Stability against breakup of charges (+3, −2, −2, +3) of masses (∞, 2, 2, 1)

Four point charges move in continuous three-dimensional space, with H = Σ pᵢ²/2mᵢ + Σᵢ<ⱼ qᵢqⱼ/rᵢⱼ and ħ = 1. Particles 1 to 4 have charges +3, −2, −2, +3 and masses ∞, 2, 2, 1. E is the bottom of the spectrum, with identical particles symmetric in space. Labels such as 12 name groups of particles. Is there a bound state, and by how much?

All bounds are rounded outwards (lower ones down, upper ones up), with T and the required −V rounded up. Percentages come from the printed numbers and, except the first trial function's, are rounded down.

By the HVZ theorem the continuum starts at the lowest breakup into two fragments. A trial energy proves binding only against lower bounds on those. A fragment with no attraction counts as 0, and a pair with attraction −g/r and ν = 1/mᵢ + 1/mⱼ has −g²/(2ν). Triples are bounded below by a verified local energy (Barta) or by their pairs. Upper bounds come from Gaussians or from their own breakups. Rounded outwards:
12, 13: g = 6, ν = 0.5, energy −36
24, 34: g = 6, ν = 1.5, energy −12
123: [−46.990, −46.888], at least 30% below its pair 12
124, 134: [−36.056, −36.000], not shown to be below its pair 12
234: [−16.034, −15.996], at least 33% below its pair 24

The breakups, up to symmetry, are:
fragments | their charges | energy
12 + 34 | +1, +1 | −48
123 + 4 | −1, +3 | [−46.990, −46.888]
124 + 3 | +4, −2 | [−36.056, −36.000]
234 + 1 | −1, +3 | [−16.034, −15.996]
14 + 23 | +6, −4 | 0
The lowest is 12 + 34.

A first trial function is exp(−Σ aᵢⱼrᵢⱼ²), with a₁₂ = a₁₃ = 24, a₂₄ = a₃₄ = 0.67 and the rest zero. Its kinetic energy is (3/2)Σaν ≈ (3/2)(2 × 24 × 0.5 + 2 × 0.67 × 1.5) ≈ 39.0. Each ⟨1/r⟩ is √(8/(πΩ)), where Ω is the pair's resistance in a network of conductances aᵢⱼ: Ω₁₂ = Ω₁₃ = 0.04110, Ω₁₄ = 0.7671, Ω₂₃ = 0.08107, Ω₂₄ = Ω₃₄ = 0.7665. The potential energy is −12 × 7.871 + 9 × 1.822 + 4 × 5.605 − 12 × 1.823 ≈ −77.5. The total, about −38.5, is 20% short of −48.000.

Sums of such Gaussians, symmetrized and with every aᵢⱼ locally optimized as a random search adds terms, under a growing cap on their widths, give in ball arithmetic the upper bounds U. Margins are relative, and rounded down.
Gaussians | U | margin below −48.000 | seconds
1 | −44.0 | −8.34% | 0.02
3 | −49.0 | 2.08% | 0.07
8 | −50.4 | 5.00% | 0.2
20 | −51.021 | 6.29% | 0.8
60 | −51.136 | 6.53% | 2.7
200 | −51.145 | 6.55% | 12

U first passes −48.000 with three Gaussians. The system is bound, by at least 3.14. A separate splitting of H into triples gives E ≥ −55.88, so the binding energy is at most 7.88.

In the last trial state (⟨1/r⟩ is rounded so as to raise the energy, and ⟨r⟩ is uncertified):
pairs | qᵢqⱼ | ⟨1/r⟩ | ⟨r⟩ | ⟨r⟩ of the pair alone
12, 13 | −6 | 9.3792 | 0.175 | 0.125
14 | +9 | 2.2888 | 0.581 | –
23 | +4 | 4.9809 | 0.271 | –
24, 34 | −6 | 2.5218 | 0.576 | 0.375
Its potential energy is thus V ≤ −102.28, and its kinetic energy is found to be T ≤ 47.050/m₂ + 47.050/m₃ + 4.0961/m₄. For other masses the same state, best dilated, gives E ≤ −V²/(4T). That proves binding if it's below each breakup whose fragments don't have opposite charges, since a 1/r tail binds any that do. For example:
change | T | E ≤ | those breakups ≥ | verdict
m₂ × 0.5 | 74.672 | −35.02 | −45.00 (13 + 24) | undecided
m₂ × 0.9 | 53.760 | −48.64 | −47.58 (13 + 24) | bound
m₂ × 1.1 | 49.008 | −53.36 | −51.60 (12 + 34) | bound
m₂ × 2 | 39.384 | −66.40 | −84.00 (12 + 34) | undecided
m₄ × 0.5 | 55.243 | −47.34 | −43.20 (12 + 34) | bound
m₄ × 0.9 | 51.602 | −50.68 | −47.18 (12 + 34) | bound
m₄ × 1.1 | 50.774 | −51.50 | −48.78 (12 + 34) | bound
m₄ × 2 | 49.099 | −53.26 | −54.00 (12 + 34) | undecided
m₂ and m₃ × 0.5 | 98.197 | −26.63 | −27.00 (12 + 34) | undecided
m₂ and m₃ × 0.9 | 56.374 | −46.39 | −43.98 (12 + 34) | bound
m₂ and m₃ × 1.1 | 46.869 | −55.80 | −51.98 (12 + 34) | bound
m₂ and m₃ × 2 | 27.622 | −94.68 | −86.40 (12 + 34) | bound
At the original masses it's enough that −V ≥ 99.098 > √(4 × 51.147 × 48.000). The repulsions add up to at most 40.53 and can only raise thresholds, so they could all be 7.8% stronger.

Suppose that only one level of the trial state's symmetry lay below ρ = −48.000, which isn't proved. With the state's variance of 46.8 and ρ − U ≥ 3.14, Temple's inequality would give E ≥ −51.14508 − 46.8/3.14 ≥ −66.1, no better than −55.88. A further calculation, which weights the residual by the inverse kinetic energy (Lehmann and Goerisch), would give −51.15482. Without the hypothesis, this shows only that some level lies between that value and ρ.